Is there a bond in the 8iπ state of LiHe⁴⁺?

An electron in ℝ³ has H = −½Δ − 3/r_A − 2/r_B in atomic units, with A and B fixed R apart. In ξ = (r_A+r_B)/R and η = (r_B−r_A)/R, the level that becomes 8i in the united atom, 8iπ, has axial angular momentum m = 1, one node in ξ and 5 nodes in η. With its energy E(R), does W = E + 6/R have a well, or dip under its limit at infinite R?

Bounds are rounded outwards (lower ones down, upper ones up), with distances after "good to" rounded up. The percentage and the limit on t come from the printed numbers, and are rounded down.

The levels 3pπ, 4dπ, … differ only in η nodes and never cross. At large R the first 5 go to A's n = 3 to 5 and B's n = 3 to 4, so 8iπ ends at −1/8 on A (in a tie B's state is lower, as it feels the larger neighbour), with n = 6 and parabolic numbers n₁ = 1, n₂ = 3. There W ≈ −1/8 + 4/R − 12/R² + 44/R³ (uncertified), which repels at long range through the charges 2 and 2 of the fragments.

With E = −2p²/R², 2r_Ar_B(H−E) is the sum of X = −∂(ξ²−1)∂ + 1/(ξ²−1) + p²(ξ²−1) − 5Rξ on ξ > 1 and Y = −∂(1−η²)∂ + 1/(1−η²) + p²(1−η²) − Rη on |η| < 1. X's second eigenvalue α and Y's sixth β grow with p and cancel at the level, so 8iπ lies above a trial energy exactly when α + β > 0 there. On Laguerre and Legendre series, X and Y are diagonal plus a sum of squares. Dropping the squares beyond a cut gives exact floors under α and β, and zeroing the coefficients beyond it gives ceilings. At R = 29, cuts at N Laguerre and L Legendre terms give:
N | L | W ≥ | W ≤ | above −1/8?
3 | 7 | −0.071 | 0.017 | yes
3 | 9 | −0.036 | 0.004 | yes
4 | 11 | −0.010 | −0.002 | yes
4 | 13 | −0.004 | −0.003 | yes

By the virial theorem the product RE falls as R grows, with slope −⟨−½Δ⟩. So a floor under E at R keeps W ≥ −1/8 inwards as far as (RE + 6)/(−1/8). From R = 150:
E(150) ≥ −0.139, so RW ≥ 150×(−0.139) + 6 = −14.85, good to 119.
E(119) ≥ −0.143, so RW ≥ 119×(−0.143) + 6 = −11.017, good to 89.
E(89) ≥ −0.149, so RW ≥ 89×(−0.149) + 6 = −7.261, good to 59.
E(59) ≥ −0.163, so RW ≥ 59×(−0.163) + 6 = −3.617, good to 29.
E(29) ≥ −0.211, so RW ≥ 29×(−0.211) + 6 = −0.119, good to 1.
E(1) ≥ −0.196, so RW ≥ 1×(−0.196) + 6 = 5.804, which isn't negative.
These 6 steps (90 ms) prove W ≥ −1/8 for all R ≤ 150. They exclude neither a well above −1/8 nor one beyond 150. The 4/R alone would allow steps of 4/(1/8) ≈ 32; the first is 31, and the shortest but the last 28.

At R = 29, E ≤ −0.2101 lies at least 0.0851 under −1/8, which is at least 41.1% of the repulsion 6/29. Multiplying both charges by t and dividing R by t multiplies E by t² and the repulsion by t³, so 8iπ would dip under its limit for t < 0.411.